Tangent bounds for a 3D quantum dot with 10 electrons (5 up, 5 down) at coupling 2

In the 3D continuum and in oscillator units, 10 electrons (5 up, 5 down) have H = Σ (pᵢ² + rᵢ²)/2 + Σ 2/rᵢⱼ, with 45 pairs. Bound the lowest energy E.

Final and intermediate bounds are rounded outwards (lower ones down, upper ones up), with their coefficients rounded in the safe direction. Gaps come from the printed bounds.

1. No repulsion. The shells hold 1, 3, 1 up and 1, 3, 1 down, with ten quanta in all, so E ≥ 10 + 15 = 25.

2. One tangent. 1/r is convex in r², so 1/r ≥ 3/(2d) − r²/(2d³) for any d > 0, which leaves a solvable oscillator. The sum of rᵢⱼ² is the particle number times the sum of squared distances from the centre of mass, so only the relative modes soften, to a frequency Ω. Here Ω² = 1 − 20/d³ and the constant is 135/d. Filling shells, the relative modes give at least (47/2)Ω. At and near the optimized d:
d = 2.8: Ω = √(1 − 20/2.8³) ≥ 0.2981 and E ≥ 3/2 + (47/2)·0.2981 + 135/2.8 ≥ 56.71
d = 3.1: Ω = √(1 − 20/3.1³) ≥ 0.5732 and E ≥ 3/2 + (47/2)·0.5732 + 135/3.1 ≥ 58.51
d = 3.8: Ω = √(1 − 20/3.8³) ≥ 0.7971 and E ≥ 3/2 + (47/2)·0.7971 + 135/3.8 ≥ 55.75

3. Onsager's smearing. Smear each electron over a ball of radius 0.46R, which can only lower the repulsion, and add an opposite ball of charge 10 and radius R at their centre of mass. The field's energy is positive, a ball's own is 0.6Q²/radius, and the big one's potential at a distance s is at least 10(3R² − s²)/(2R³). So Σ 1/rᵢⱼ ≥ C/R − Σ rᵢⱼ²/(2R³), with C = 1.5·10² − 0.3·10²·0.46² − 0.6·10² − 0.6·10/0.46 ≥ 70.60, where step 2 had 67.5.
R = 3.04: Ω = √(1 − 20/3.04³) ≥ 0.5367 and E ≥ 3/2 + (47/2)·0.5367 + 141.2/3.04 ≥ 60.55

4. A determinant. Fill the unit oscillator's orbitals, labelled by Cartesian quanta: (0,0,0) (1,0,0) (0,1,0) (0,0,1) (1,1,0) for spin up; (0,0,0) (1,0,0) (0,1,0) (0,0,1) (1,0,1) for spin down. The pair distribution follows from the form factors ⟨a|e^(ik·r)|b⟩, quoted without e^(−x/2), where x = k²/2. Each mode contributes the Laguerre polynomial Lₙ(y) on the diagonal, and the squared modulus (m!/n!)y^(n−m)[Lₘ^(n−m)(y)]² between m < n quanta, with y half the square of that component of k. The squared form factors between different orbitals average to x/3 for (0,0,0)(1,0,0), (0,0,0)(0,1,0), (0,0,0)(0,0,1); x²/15 for (0,0,0)(1,1,0), (1,0,0)(0,1,0), (1,0,0)(0,0,1), (0,1,0)(0,0,1), (0,0,0)(1,0,1); x/3 − 2x²/15 + x³/35 for (1,0,0)(1,1,0), (0,1,0)(1,1,0), (1,0,0)(1,0,1), (0,0,1)(1,0,1); x³/105 for (0,0,1)(1,1,0), (0,1,0)(1,0,1).
Averaged over directions, the square of the diagonal form factors' sum is 100 − 200x/3 + 208x²/15 − 32x³/35 + 8x⁴/315.
Exchange removes the sum of all squared moduli, 5 + 19x²/15 + 2x³/105 + x⁴/105 (spin up) and 5 + 19x²/15 + 2x³/105 + x⁴/105 (spin down).
Halving the rest, Σ⟨e^(ik·rᵢⱼ)⟩ = (45 − 100x/3 + 17x²/3 − 10x³/21 + x⁴/315)e^(−x). By Fourier transformation, xʲe^(−x) adds to ⟨rˢ⟩ the Gaussian's value times (−s/2)(1 − s/2)…(j − 1 − s/2).
In Σ⟨1/rᵢⱼ⟩ the powers of x count as 1, 1/2, 3/4, 15/8, … times √(2/π), which gives (45 − 50/3 + 17/4 − 25/28 + 1/48)·√(2/π) ≤ 25.302.
No particle can lose a quantum, so the centre of mass is in its ground state, and the relative motion has the oscillator energy 10 + 27/2 = 47/2, half of it kinetic.

5. The upper bound. Stretching only the relative coordinates by t gives ⟨H⟩ ≤ 3/2 + 47/(4t²) + 47t²/4 + 50.604/t. At t = 1.42, E ≤ 66.66.

Result: 60.55 ≤ E ≤ 66.66. Relative to the trial energy's rise above step 1, 41.66, the gaps are 19.6% (one tangent) and 14.7% (Onsager). The trial state's pairs have an rms distance of 1.42·√(10·(47/2)/45) ≈ 3.25 and a mean 1/r of 0.396, where step 2's tangent at d = 3.1 credits them with 0.307.

The smearing and the same determinant at other couplings, with gaps relative to the upper bound's rise above 25:
Coupling 0.4: 33.077 ≤ 3/2 + (47/2)·√(1 − 4/2.4³) + 28.24/2.4 ≤ E ≤ 3/2 + (47/4)(1.1² + 1/1.1²) + 10.1208/1.1 ≤ 34.629, a gap of 16.1%
Coupling 1.2: 47.591 ≤ 3/2 + (47/2)·√(1 − 12/2.76³) + 84.72/2.76 ≤ E ≤ 3/2 + (47/4)(1.28² + 1/1.28²) + 30.3624/1.28 ≤ 51.644, a gap of 15.2%
Coupling 3: 75.28 ≤ 3/2 + (47/2)·√(1 − 30/3.35³) + 211.8/3.35 ≤ E ≤ 3/2 + (47/4)(1.57² + 1/1.57²) + 75.906/1.57 ≤ 83.58, a gap of 14.2%
Coupling 5: 101.46 ≤ 3/2 + (47/2)·√(1 − 50/3.84³) + 353/3.84 ≤ E ≤ 3/2 + (47/4)(1.8² + 1/1.8²) + 126.51/1.8 ≤ 113.48, a gap of 13.6%
Coupling 10: 156.27 ≤ 3/2 + (47/2)·√(1 − 100/4.72³) + 706/4.72 ≤ E ≤ 3/2 + (47/4)(2.24² + 1/2.24²) + 253.02/2.24 ≤ 175.76, a gap of 12.9%

Second case. 10 electrons (5 up, 5 down) have H = Σ (pᵢ² + rᵢ²)/2 + Σ 1/(4rᵢⱼ), with 45 pairs.

1. No repulsion. As in the last case.

2. One tangent. Here Ω² = 1 − 2.5/d³ and the constant is 16.875/d. Filling shells, the relative modes give at least (47/2)Ω. At and near the optimized d:
d = 2.2: Ω = √(1 − 2.5/2.2³) ≥ 0.8747 and E ≥ 3/2 + (47/2)·0.8747 + 16.875/2.2 ≥ 29.725
d = 2.4: Ω = √(1 − 2.5/2.4³) ≥ 0.9050 and E ≥ 3/2 + (47/2)·0.9050 + 16.875/2.4 ≥ 29.798
d = 3: Ω = √(1 − 2.5/3³) ≥ 0.9525 and E ≥ 3/2 + (47/2)·0.9525 + 16.875/3 ≥ 29.508

3. Onsager's smearing. Smear each electron over a ball of radius 0.46R, which can only lower the repulsion, and add an opposite ball of charge 10 and radius R at their centre of mass. The field's energy is positive, a ball's own is 0.6Q²/radius, and the big one's potential at a distance s is at least 10(3R² − s²)/(2R³). So Σ 1/rᵢⱼ ≥ C/R − Σ rᵢⱼ²/(2R³), with C = 1.5·10² − 0.3·10²·0.46² − 0.6·10² − 0.6·10/0.46 ≥ 70.60, where step 2 had 67.5.
R = 2.36: Ω = √(1 − 2.5/2.36³) ≥ 0.8998 and E ≥ 3/2 + (47/2)·0.8998 + 17.65/2.36 ≥ 30.124

4. A determinant. As in the last case.

5. The upper bound. Stretching only the relative coordinates by t gives ⟨H⟩ ≤ 3/2 + 47/(4t²) + 47t²/4 + 6.3255/t. At t = 1.065, E ≤ 31.127.

Result: 30.124 ≤ E ≤ 31.127. Relative to the trial energy's rise above step 1, 6.127, the gaps are 21.7% (one tangent) and 16.4% (Onsager). The trial state's pairs have an rms distance of 1.065·√(10·(47/2)/45) ≈ 2.43 and a mean 1/r of 0.528, where step 2's tangent at d = 2.4 credits them with 0.411.

The smearing and the same determinant at other couplings, with gaps relative to the upper bound's rise above 25:
Coupling 0.05: 26.0473 ≤ 3/2 + (47/2)·√(1 − 0.5/2.26³) + 3.53/2.26 ≤ E ≤ 3/2 + (47/4)(1.013² + 1/1.013²) + 1.2651/1.013 ≤ 26.2568, a gap of 16.7%
Coupling 0.15: 28.1081 ≤ 3/2 + (47/2)·√(1 − 1.5/2.3³) + 10.59/2.3 ≤ E ≤ 3/2 + (47/4)(1.04² + 1/1.04²) + 3.7953/1.04 ≤ 28.7217, a gap of 16.5%
Coupling 0.375: 32.592 ≤ 3/2 + (47/2)·√(1 − 3.75/2.4³) + 26.475/2.4 ≤ E ≤ 3/2 + (47/4)(1.1² + 1/1.1²) + 9.48825/1.1 ≤ 34.054, a gap of 16.1%
Coupling 0.625: 37.353 ≤ 3/2 + (47/2)·√(1 − 6.25/2.5³) + 44.125/2.5 ≤ E ≤ 3/2 + (47/4)(1.15² + 1/1.15²) + 15.81375/1.15 ≤ 39.676, a gap of 15.8%
Coupling 1.25: 48.438 ≤ 3/2 + (47/2)·√(1 − 12.5/2.8³) + 88.25/2.8 ≤ E ≤ 3/2 + (47/4)(1.29² + 1/1.29²) + 31.6275/1.29 ≤ 52.632, a gap of 15.2%